A local average in the hard-core lattice gas on a three-dimensional net with coordination 2 and 6

The infinite net has sites A, B and C in each cell (x,y,z). The bonds are A–A(0,1,0), A–A(0,0,1), A–B, A–C(−1,0,0), B–C, C–C(0,1,0), C–C(0,0,1) and their translates, where a bare letter means cell 0. Each site holds n = 0 or 1 particles. The Boltzmann weight has a factor (1 − nᵢnⱼ) for each bond and (1/2)^nᵢ for each site. Bound ⟨nᵢ⟩ on site B, averaged over the lattice's symmetries, in any periodic Gibbs state.

Bounds are rounded outwards (lower ones down, upper ones up), and the gaps between them come from the printed numbers.

Averaging over lattice symmetries keeps a state Gibbs. In a Gibbs state any finite set of free sites has Boltzmann probabilities given its boundary (the Dobrushin–Lanford–Ruelle equations), but the boundary's distribution is unknown. So any quantity's average lies between its least and greatest conditional mean, and terms that average to zero by symmetry may be added to it first. The tables give these conditional means, with one boundary state for each distinct row of means, and in each ⟨X⟩ is the wanted average. Boundary states that break an exclusion, or leave the free sites no allowed state, cannot occur and are left out.

Let site 0 = B be free, with the boundary 1 = A, 2 = C. Take X = n₀.
boundary | odds 0:1 | X
00 | 2:1 | 1/3
01 | 1:0 | 0
X is least at 01, so ⟨X⟩ ≥ 0. X is greatest at 00, so ⟨X⟩ ≤ 1/3.

Let sites 0 = A and 1 = B be free, with the boundary 2 = A(0,1,0), 3 = A(0,−1,0), 4 = A(0,0,1), 5 = A(0,0,−1), 6 = C(−1,0,0), 7 = C. Take X = n₁, Y = n₀, V = n₇ and W = (n₂ + n₃ + n₄ + n₅ + n₆ + n₇)/6. By symmetry ⟨Y⟩ = ⟨V⟩ and ⟨Y⟩ = ⟨W⟩.
boundary | odds 00:01:10 | X | Y | V | W | X − (2/7)(Y − V) + (1/12)(Y − W) | X − (4/13)(Y − V) + (5/13)(Y − W)
000000 | 2:1:1 | 1/4 | 1/4 | 0 | 0 | 67/336 | 7/26
000001 | 2:0:1 | 0 | 1/3 | 1 | 1/6 | 0.204 | 7/26
000010 | 2:1:0 | 1/3 | 0 | 0 | 1/6 | 0.319 | 7/26
000011 | 1:0:0 | 0 | 0 | 1 | 1/3 | 0.258 | 0.179
000110 | 2:1:0 | 1/3 | 0 | 0 | 1/3 | 0.306 | 0.205
000111 | 1:0:0 | 0 | 0 | 1 | 1/2 | 0.244 | 0.115
001110 | 2:1:0 | 1/3 | 0 | 0 | 1/2 | 0.292 | 0.141
001111 | 1:0:0 | 0 | 0 | 1 | 2/3 | 0.230 | 0.051
011110 | 2:1:0 | 1/3 | 0 | 0 | 2/3 | 0.278 | 0.077
011111 | 1:0:0 | 0 | 0 | 1 | 5/6 | 0.216 | −0.013
111110 | 2:1:0 | 1/3 | 0 | 0 | 5/6 | 0.264 | 0.013
111111 | 1:0:0 | 0 | 0 | 1 | 1 | 0.202 | −0.077
X − (2/7)(Y − V) + (1/12)(Y − W) is least at 000000, so ⟨X⟩ ≥ 67/336. X − (4/13)(Y − V) + (5/13)(Y − W) is greatest at 000000, 000001 and 000010, so ⟨X⟩ ≤ 7/26.

Using every such identity gives a linear program for the boundary states' probabilities. Each row below adds one set of free sites, which replaces any that it contains. Gaps are relative to |⟨nᵢ⟩|, which is 0.251 at the last row's midpoint.
region added | unknowns | ⟨nᵢ⟩ ≥ | ⟨nᵢ⟩ ≤ | gap | time
each single site | 27 | 0.166 | 0.305 | 55% | 0.02 s
A, B | 24 | 0.199 | 0.270 | 28% | 0.02 s
C(−1,0,0), A | 71 | 0.215 | 0.270 | 22% | 0.04 s
A, A(0,0,1) | 219 | 0.232 | 0.270 | 15% | 0.1 s
A, B, C | 318 | 0.237 | 0.270 | 13% | 0.2 s
B(−1,0,0), C(−1,0,0), A | 355 | 0.239 | 0.270 | 12% | 0.2 s
B(−1,0,0), C(−1,0,0), A, B | 318 | 0.239 | 0.268 | 12% | 0.2 s
A, B, A(0,1,0), B(0,1,0), A(0,0,1), B(0,0,1) | 1,124 | 0.244 | 0.258 | 5.6% | 4 s

In row 4, the range is [0.000, 0.334] from one region and its own symmetries alone, [0.199, 0.270] with identities between single sites and [0.226, 0.270] with those between pairs. Using translations as the only lattice symmetry gives [0.210, 0.274]. The largest shifts, in total variation, that each neighbour alone can cause in a site's distribution sum to as much as 6×1/3 = 2.00, so Dobrushin's criterion does not apply. With the weight (1/2)^(nᵢ) changed to w^(nᵢ), row 4 gives [0.135, 0.141] at w = 1/5, [0.187, 0.206] at w = 1/3, [0.262, 0.321] at w = 2/3 and [0.279, 0.356] at w = 4/5.